Free energy of the Ising model with couplings of both signs on the bilayer Lieb lattice with two types of bond

The infinite bilayer Lieb lattice has sites A to F in each cell (x,y). With a bare letter meaning cell 0, the bonds of type 1 are the translates of A–C, A–C(−1,0), A–E, A–E(0,−1), B–D, B–D(−1,0), B–F, B–F(0,−1), C–D and E–F; those of type 2 are the translates of A–B. Each site has a spin + or −, and δᵢⱼ is 1 for equal spins and 0 otherwise. The Boltzmann weight has a factor (2/3)^δᵢⱼ for each bond of type 1 and (3/2)^δᵢⱼ for each bond of type 2. Up to a shift of the energy's zero, that is H = −ΣJσᵢσⱼ with βJ₁ = −0.203 and βJ₂ = 0.203. Z sums these weights on a box of N sites with free boundaries. Bound p = lim (ln Z)/N, which is −βf per site.

Bounds are rounded outwards (lower ones down, upper ones up). Gaps and percentages come from the printed numbers.

The best product state found is uniform. By Gibbs–Bogoliubov, p is at least any state's entropy plus its mean log weight, here ln 2 + (5/6) ln(2/3) + (1/12) ln(3/2), so p ≥ 0.3890.

Order the sites by y, then x, then letter, and write the weight as a product of one factor W per site, which depends on that site and on a few earlier ones, its shield. Summing over the last site turns its W into a number R(shield), and so on backwards, so each site multiplies Z by between min R and max R. Moving a positive factor from some sites in one W to their translates in another leaves p unchanged, and can make R more even. Each site is numbered 0, and its shield 1, 2, … is the first k of its list, but always includes those before the semicolon, with which it interacts.
A: C(−1,0), E(0,−1); D(−1,0), F(0,−1), E(1,−1), F(1,−1), E(−1,0), E(2,−1), F(−1,0), F(2,−1)
B: A, D(−1,0), F(0,−1); F(1,−1), E(1,−1), F(−1,0), F(2,−1), E(−1,0), E(2,−1), F(−2,0)
C: A; E(1,−1), B, F(1,−1), E(2,−1), F(2,−1), E(3,−1), F(3,−1), E(−1,0), E(4,−1)
D: C, B; F(1,−1), E(1,−1), F(2,−1), E(2,−1), F(3,−1), E(3,−1), A, F(−1,0)
E: A; B, E(−1,0), F(−1,0), E(−2,0), C, E(1,−1), F(−2,0), D, F(1,−1)
F: E, B; F(−1,0), E(−1,0), F(−2,0), D, F(1,−1), E(−2,0), C, E(1,−1)
Shield states are listed up to reversing all spins.

With nothing moved, only the sites that interact with site 0 matter.
A: W = (2/3)^(δ₀₁ + δ₀₂), so R(++) = 4/9 + 1 = 13/9, R(+−) = 2×2/3 = 4/3.
B: W = (2/3)^(−δ₀₁ + δ₀₂ + δ₀₃), so R(+++) = R(++−) = R(+−+) = 2/3 + 1 = 5/3, R(+−−) = 3/2 + 4/9 = 35/18.
C: W = (2/3)^δ₀₁, and R = 2/3 + 1 = 5/3 always.
D: W = (2/3)^(δ₀₁ + δ₀₂), so R(++) = 4/9 + 1 = 13/9, R(+−) = 2×2/3 = 4/3.
E: W = (2/3)^δ₀₁, and R = 2/3 + 1 = 5/3 always.
F: W = (2/3)^(δ₀₁ + δ₀₂), so R(++) = 4/9 + 1 = 13/9, R(+−) = 2×2/3 = 4/3.
Hence 4/3 × 5/3 × 5/3 × 4/3 × 5/3 × 4/3 ≤ e^(6p) ≤ 13/9 × 35/18 × 5/3 × 13/9 × 5/3 × 13/9, and 0.399 ≤ p ≤ 0.465.

At k = 2, move factors from 1,2 of A to 0,2 of C and 1,2 of F to 0,2 of E.
A: W = (2/3)^(δ₀₁ + δ₀₂) · (11/12)^δ₁₂, so R(++) = 11/27 + 11/12 = 143/108, R(+−) = 2×2/3 = 4/3.
B: W = (2/3)^(−δ₀₁ + δ₀₂ + δ₀₃), so R(+++) = R(++−) = R(+−+) = 2/3 + 1 = 5/3, R(+−−) = 3/2 + 4/9 = 35/18.
C: W = (2/3)^δ₀₁ · (12/11)^δ₀₂, so R(++) = 8/11 + 1 = 19/11, R(+−) = 2/3 + 12/11 = 58/33.
D: W = (2/3)^(δ₀₁ + δ₀₂), so R(++) = 4/9 + 1 = 13/9, R(+−) = 2×2/3 = 4/3.
E: W = (2/3)^δ₀₁ · (12/11)^δ₀₂, so R(++) = 8/11 + 1 = 19/11, R(+−) = 2/3 + 12/11 = 58/33.
F: W = (2/3)^(δ₀₁ + δ₀₂) · (11/12)^δ₁₂, so R(++) = 11/27 + 11/12 = 143/108, R(+−) = 2×2/3 = 4/3.
Hence 143/108 × 5/3 × 19/11 × 4/3 × 19/11 × 143/108 ≤ e^(6p) ≤ 4/3 × 35/18 × 58/33 × 13/9 × 58/33 × 4/3, and 0.408 ≤ p ≤ 0.456.

At k = 3, move factors from 1,2 of A to 0,2 of C; 1,2 of B to 0,3 of A; 2,3 of B to 0,3 of D; 1,3 of C to 1,0 of B; 1,2 of D to 0,3 of C; 1,2 of E to 1,0 of B and 1,2 of F to 0,2 of E.
A: W = (2/3)^(δ₀₁ + δ₀₂) · (14/15)^(δ₀₃ + δ₁₂), so R(+++) = 0.387 + 0.933 = 1.320, R(++−) = 0.415 + 0.871 = 1.286, R(+−+) = R(+−−) = 0.622 + 0.667 = 1.289.
B: W = (2/3)^(−δ₀₁ + δ₀₂ + δ₀₃) · (15/14)^δ₁₂ · (12/13)^δ₂₃ · (42/43)^δ₀₁ · (56/57)^δ₀₁, so R(+++) = 0.633 + 0.989 = 1.622, R(++−) = 1.028 + 0.714 = 1.742, R(+−+) = 0.9596 + 0.6667 ≈ 1.626, R(+−−) = 1.329 + 0.410 = 1.739.
C: W = (2/3)^δ₀₁ · (15/14)^δ₀₂ · (43/42)^δ₁₃ · (11/10)^δ₀₃, so R(+++) = 0.804 + 1.024 = 1.828, R(++−) = 0.714 + 1.100 = 1.814, R(+−+) = 0.751 + 1.097 = 1.848, R(+−−) = 0.6667 + 1.1786 ≈ 1.845.
D: W = (2/3)^(δ₀₁ + δ₀₂) · (13/12)^δ₀₃ · (10/11)^δ₁₂, so R(+++) = 130/297 + 10/11 = 400/297, R(++−) = R(+−+) = R(+−−) = 40/99 + 65/66 = 25/18.
E: W = (2/3)^δ₀₁ · (57/56)^δ₁₂ · (13/12)^δ₀₂, so R(+++) = R(++−) = 247/336 + 57/56 = 589/336, R(+−+) = R(+−−) = 2/3 + 13/12 = 7/4.
F: W = (2/3)^(δ₀₁ + δ₀₂) · (12/13)^δ₁₂, and R = 16/39 + 12/13 = 4/3 always.
Hence, rounding outwards, 1.285 × 1.621 × 1.814 × 400/297 × 7/4 × 4/3 ≤ e^(6p) ≤ 1.321 × 1.743 × 1.848 × 25/18 × 589/336 × 4/3, and 0.412 ≤ p ≤ 0.438.

Next, arbitrary moved factors are optimized for each side separately, the lower one by a local search. The upper bound is then the Markov entropy decomposition, which replaces the entropy per site by that of a site given its shield. Gaps are relative to Δ = p − 0.3890, the gain over uniformly random states, which is 0.0365 at the midpoint of the best bounds.
k | shield states | p ≥ | p ≤ | gap/Δ | time
1 | 12 | 0.399 | 0.465 | 181% | 0.07 s
2 | 14 | 0.411 | 0.453 | 115% | 0.08 s
3 | 24 | 0.418 | 0.435 | 47% | 0.09 s
4 | 48 | 0.4239 | 0.4270 | 8.5% | 0.1 s
6 | 192 | 0.42534 | 0.42562 | 0.77% | 0.2 s
8 | 768 | 0.425464 | 0.425496 | 0.088% | 0.6 s
10 | 3,072 | 0.425473 | 0.425486 | 0.036% | 8 s

The Bethe approximation, 0.42647, lies 2.7% of Δ above the best upper bound. At k = 6, the upper bound is 0.465 with nothing moved, no better with one-site factors, 0.42565 with pairs, no better with triples and 0.42562 with four-site factors, as with all factors.

The local distribution that attains the k = 10 upper bound has, uncertified, ⟨δᵢⱼ⟩ = 0.404 on type 1 and ⟨δᵢⱼ⟩ = 0.585 on type 2, against 0.500 and 0.500 in the product state. With the weight (3/2)^(δᵢⱼ) changed to w^(δᵢⱼ), w = 25/17 gives p ≤ 0.423563 and w = 153/100 gives p ≤ 0.427425. As p is convex in ln w, with slope (1/6)⟨δᵢⱼ⟩ on type 2, chords to p ≥ 0.425473 prove 0.578 ≤ ⟨δᵢⱼ⟩ ≤ 0.592, averaged over bonds of type 2.